A sum of squares for the Hubbard model on a triangular prism

The operator cᵢσ removes an electron of spin σ, with nᵢσ = c†ᵢσcᵢσ and nᵢ = nᵢ↑ + nᵢ↓. Summing over both spins, over all sites and over the bonds 1–2, 1–3, 1–4, 2–3, 2–5, 3–6, 4–5, 4–6, 5–6, H = −Σ t(c†ᵢσcⱼσ + h.c.) + Σ U nᵢ↑nᵢ↓. There are N particles. Enclose the lowest eigenvalue E₀ for
  t = 1 on 1–4, 2–5, 3–6 and −2 elsewhere; U = 3; N = 7

Bounds are rounded outwards (lower ones down, upper ones up). Percentages come from the rounded numbers as printed.

The aim is to write the energy as a constant plus squares A†A, whose means cannot be negative. H is unchanged by complex conjugation, ↑ ↔ ↓ and the site permutations (1 5 3 4 2 6) and (1 2)(4 5). Average the ground state over the group that these generate, and write ≃ between operators that then have equal means. Then H ≃ 48c†₁↑c₂↑ − 12c†₁↑c₄↑ + 18n₁↑n₁↓. Take
  A₁ = c₂↑ + 2c₃↑ − 11c₄↑ − 8c₅↑ − 8c₆↑ + 2n₁↓c₁↑ − 2n₂↓c₂↑ − 4n₆↓c₆↑
    A₁†A₁ = n₂↑ + 4n₃↑ + 121n₄↑ + 64n₅↑ + 64n₆↑ + 4n₁↑n₁↓ + 80n₆↑n₆↓ + (2c†₂↑c₃↑ − 11c†₂↑c₄↑ − 8c†₂↑c₅↑ − 8c†₂↑c₆↑ − 22c†₃↑c₄↑ − 16c†₃↑c₅↑ − 16c†₃↑c₆↑ + 88c†₄↑c₅↑ + 88c†₄↑c₆↑ + 64c†₅↑c₆↑ + 2n₁↓c†₁↑c₂↑ + 4n₁↓c†₁↑c₃↑ − 22n₁↓c†₁↑c₄↑ − 16n₁↓c†₁↑c₅↑ − 16n₁↓c†₁↑c₆↑ − 4n₂↓c†₂↑c₃↑ + 22n₂↓c†₂↑c₄↑ + 16n₂↓c†₂↑c₅↑ + 16n₂↓c†₂↑c₆↑ − 4n₆↓c†₂↑c₆↑ − 8n₆↓c†₃↑c₆↑ + 44n₆↓c†₄↑c₆↑ + 32n₆↓c†₅↑c₆↑ − 4n₁↓n₂↓c†₁↑c₂↑ − 8n₁↓n₆↓c†₁↑c₆↑ + 8n₂↓n₆↓c†₂↑c₆↑ + h.c.) ≃ 254n₁↑ + 484c†₁↑c₂↑ − 48c†₁↑c₄↑ − 114c†₁↑c₅↑ + 84n₁↑n₁↓ + 156n₁↑c†₁↓c₂↓ − 28n₁↑c†₁↓c₄↓ + 4n₁↑c†₁↓c₅↓ − 8n₁↑n₂↑c†₁↓c₂↓
  A₂ = 2c†₁↑ − 3c†₂↑ + 8c†₄↑ − 16c†₅↑ + 2n₁↓c†₁↑ − 2n₃↓c†₃↑ + 10n₅↓c†₅↑
    A₂†A₂ = 333 − 4n₁↑ + 12n₁↓ − 9n₂↑ + 4n₃↓ − 64n₄↑ − 256n₅↑ − 220n₅↓ − 12n₁↑n₁↓ − 4n₃↑n₃↓ + 220n₅↑n₅↓ + (6c†₁↑c₂↑ − 16c†₁↑c₄↑ + 32c†₁↑c₅↑ + 24c†₂↑c₄↑ − 48c†₂↑c₅↑ + 128c†₄↑c₅↑ + 6n₁↓c†₁↑c₂↑ − 16n₁↓c†₁↑c₄↑ + 32n₁↓c†₁↑c₅↑ + 4n₃↓c†₁↑c₃↑ − 6n₃↓c†₂↑c₃↑ + 16n₃↓c†₃↑c₄↑ − 32n₃↓c†₃↑c₅↑ − 20n₅↓c†₁↑c₅↑ + 30n₅↓c†₂↑c₅↑ − 80n₅↓c†₄↑c₅↑ + 4n₁↓n₃↓c†₁↑c₃↑ − 20n₁↓n₅↓c†₁↑c₅↑ + 20n₃↓n₅↓c†₃↑c₅↑ + h.c.) ≃ 333 − 537n₁↑ + 268c†₁↑c₂↑ − 128c†₁↑c₄↑ + 112c†₁↑c₅↑ + 204n₁↑n₁↓ − 152n₁↑c†₁↓c₂↓ + 28n₁↑c†₁↓c₄↓ − 8n₁↑c†₁↓c₅↓ + 8n₁↑n₂↑c†₁↓c₂↓
  (Σn − 7) ≃ −7 + 12n₁↑, whose mean is 0
Let W = A₁†A₁ + A₂†A₂ + 24(Σn − 7), and compare it with the energy term by term:
operator | coefficient in W | in 16H
c†₁↑c₂↑ | 484 + 268 = 752 | 768
c†₁↑c₄↑ | −48 − 128 = −176 | −192
n₁↑n₁↓ | 84 + 204 = 288 | 288
n₁↑ | 254 − 537 + 24·12 = 5 | 0
c†₁↑c₅↑ | −114 + 112 = −2 | 0
n₁↑c†₁↓c₂↓ | 156 − 152 = 4 | 0
n₁↑c†₁↓c₅↓ | 4 − 8 = −4 | 0
n₁↑c†₁↓c₄↓ | −28 + 28 = 0 | 0
n₁↑n₂↑c†₁↓c₂↓ | −8 + 8 = 0 | 0
1 | 333 + 24·(−7) = 165 | 0
So 16H ≃ W − 165 − 5n₁↑ + 16c†₁↑c₂↑ − 16c†₁↑c₄↑ + 2c†₁↑c₅↑ − 4n₁↑c†₁↓c₂↓ + 4n₁↑c†₁↓c₅↓. As ⟨W⟩ ≥ 0 and products of n's have means in [0, 1] and the other terms in [−½, ½], E₀ ≥ (−165 − 5 − 8 − 8 − 1 − 2 − 2)/16 = −191/16 = −11.9375.

For an upper bound, take the product (unnormalized; a ket lists its sites' occupations 0, ↑, ↓ or 2, and its own creation operators stand in the order of those sites, ↑ before ↓):
  4|2↑0⟩ − 4|20↑⟩ + 2|↑20⟩ + 2|↑↑↓⟩ + 4|↑↓↑⟩ − |↑02⟩ − 6|↓↑↑⟩ − 3|02↑⟩ + 2|0↑2⟩ on sites 1, 2 and 3, with ⟨c†₁↑c₂↑⟩ = −19/53, ⟨c†₁↓c₂↓⟩ = −21/53, ⟨c†₁↑c₃↑⟩ = −17/53, ⟨c†₁↓c₃↓⟩ = −12/53, ⟨c†₂↑c₃↑⟩ = −13/53, ⟨c†₂↓c₃↓⟩ = 7/53, ⟨n₁↑n₁↓⟩ = 16/53, ⟨n₂↑n₂↓⟩ = 13/106, ⟨n₃↑n₃↓⟩ = 5/106
  4|220⟩ − 5|2↑↓⟩ + 5|2↓↑⟩ + 4|202⟩ − 5|↑2↓⟩ − 5|↑↓2⟩ + 5|↓2↑⟩ + 5|↓↑2⟩ + 4|022⟩ on sites 4, 5 and 6, with ⟨c†₄↑c₅↑⟩ = ⟨c†₄↓c₅↓⟩ = ⟨c†₄↑c₆↑⟩ = ⟨c†₄↓c₆↓⟩ = ⟨c†₅↑c₆↑⟩ = ⟨c†₅↓c₆↓⟩ = −65/198, ⟨n₄↑n₄↓⟩ = ⟨n₅↑n₅↓⟩ = ⟨n₆↑n₆↓⟩ = 41/99
The blocks are created one after another. Between two of them, hopping has mean 0, and densities are independent. This gives 4·(−19/53) + 4·(−21/53) + 4·(−17/53) + 4·(−12/53) + 4·(−13/53) + 4·(7/53) + 24·(−65/198) = −23680/1749 from the hopping and 3·(16/53) + 3·(13/106) + 3·(5/106) + 9·(41/99) = 2998/583 from the interaction. So ⟨H⟩ ≤ −8.3967.

Hence −11.9375 ≤ E₀ ≤ −8.3967, a gap of 26% of the energy that the trial state gains by hopping (13.539). Numerically (uncertified) E₀ ≈ −9.4056, so the lower bound has 72% of the slack.